The first gap of a non-separable three-dimensional optical lattice, without searching the zone

An atom in the infinite continuum has H = −(∂x² + ∂y² + 0.75∂z²) + V, of period 2π in each coordinate, with

V = −0.6 C₁ − 0.8 C₂ − C₃ − 0.1 C₄ − 0.1 C₅ + 0.4 C₆
C₁ = cos x
C₂ = cos y
C₃ = cos z
C₄ = cos 2y
C₅ = cos y cos z
C₆ = cos x cos y cos z

All quantities are dimensionless, and Eₙ(k) is the nth Bloch level. Bound Δ = min E₂(k) − max E₁(k).

Bounds are rounded outwards (lower ones down, upper ones up). Percentages and bounds on Δ come from the printed numbers.

First compare with separable potentials. For factors in [−1, 1], a product falls short of 1 by at most the sum of their shortfalls, and is at most the mean of their squares. Both bounds are exact at the origin:

−1 + cos y + cos z ≤ C₅ ≤ 1/2 + (1/4) cos 2y + (1/4) cos 2z
−2 + cos x + cos y + cos z ≤ C₆ ≤ 1/2 + (1/6) cos 2x + (1/6) cos 2y + (1/6) cos 2z
V ≥ V₋ = −0.85 − 0.2 cos x − 0.4 cos y − 0.125 cos 2y − 0.6 cos z − 0.025 cos 2z
V ≤ V₊ = 0.3 − 0.6 cos x + (1/15) cos 2x − 0.9 cos y − (1/30) cos 2y − 1.1 cos z + (1/15) cos 2z

Their bands are sums of one-dimensional bands, whose edges are periodic or antiperiodic levels. Leaving out the constants:

axis | V₋: band 1 starts above | V₋: band 2 starts above | V₊: band 1 ends below
x | −0.020 | 0.344 | −0.080
y | −0.084 | 0.438 | −0.287
z | −0.200 | 0.420 | −0.487

So E₁ ≤ 0.3 − 0.08 − 0.287 − 0.487 = −0.554 and, exciting along x, E₂ ≥ −0.85 + 0.344 − 0.084 − 0.2 = −0.79. These bounds overlap, so they don't decide whether there is a gap.

Next put walls at x, y, z = ±π. Every Bloch state is allowed by free (Neumann) walls, and every state within hard (Dirichlet) walls obeys any Bloch condition. So at all k, E₂ is at least the second free level N₂, and E₁ at most the first hard level D₁. The box's states separate by parity. Term by term V ≥ −(0.6×1 + 0.8×1 + 1×1 + 0.1×1 + 0.1×1 + 0.4×1) = −3, and subdividing the cell proves V ≥ v = −2.21.

The factor cosⁿ(x/2) vanishes on the walls, and has ⟨−∂x²⟩ = n²/(8n − 4) and ⟨cos hx⟩ = n!²/[(n − h)!(n + h)!]. The product with n = 1, 2 and 2 has kinetic energy 1/4 + 1/3 + 1/4, and ⟨C₁⟩ = 1/2, ⟨C₂⟩ = 2/3, ⟨C₃⟩ = 2/3, ⟨C₄⟩ = 1/6, ⟨C₅⟩ = 4/9 and ⟨C₆⟩ = 2/9. So D₁ ≤ −0.638.

N₂ is the least of the second all-even free level and the other parities' lowest ones.

In large bases of sines and cosines, Ritz's method and a Schur complement, with V ≥ −2.21 on the omitted functions, give:

walls | first function | its energy | lowest level | second level
free | 1 | 0 | [−0.858, −0.857] | [0.277, 0.278]
free | sin(z/2) | 0.6875 | [0.030, 0.031] | –
free | sin(y/2) | 0.65 | [−0.052, −0.051] | –
free | sin(x/2) | 0.55 | [−0.32585, −0.32584] | –
free | sin(y/2) sin(z/2) | 1.3125 | [0.885, 0.886] | –
free | sin(x/2) sin(z/2) | 1.2375 | [0.689, 0.690] | –
free | sin(x/2) sin(y/2) | 1.2 | [0.658, 0.659] | –
free | sin(x/2) sin(y/2) sin(z/2) | 1.8125 | [1.536, 1.537] | –
hard | cos(x/2) cos(y/2) cos(z/2) | −0.4875 | [−0.69149, −0.69148] | –

So N₂ ≥ −0.32585, from the sin(x/2) level, D₁ ≤ −0.69148, and Δ ≥ 0.36563. Conversely, E₂ ≤ −0.32584 at k = (1/2, 0, 0) and E₁ ≥ −0.69149 at (1/2, 1/2, 1/2), so Δ ≤ 0.36565. Reflected in the walls, a box's states are Bloch states, and here the walls lose nothing within the precision. Smaller bases, with at least one function for each level, fall short of that upper bound on Δ as follows.

kinetic energy up to | free functions | N₂ ≥ | D₁ ≤ | Δ ≥ | relative shortfall | time
1 | 13 | −1.31 | −0.48 | −0.83 | 327% | 84 ms
2.5 | 36 | −0.41 | −0.59 | 0.18 | 51% | 87 ms
5 | 88 | −0.3266 | −0.6873 | 0.3607 | 1.4% | 40 ms
10 | 213 | −0.32586 | −0.69145 | 0.36559 | 0.016% | 46 ms

Moving one pair of walls to 0 and 2π gives N₂ ≥ −0.76 and D₁ ≤ −0.286 for x; N₂ ≥ −0.811 and D₁ ≤ 0.02 for y; N₂ ≥ −0.844 and D₁ ≤ 0.141 for z. Each of these fails to separate the bands.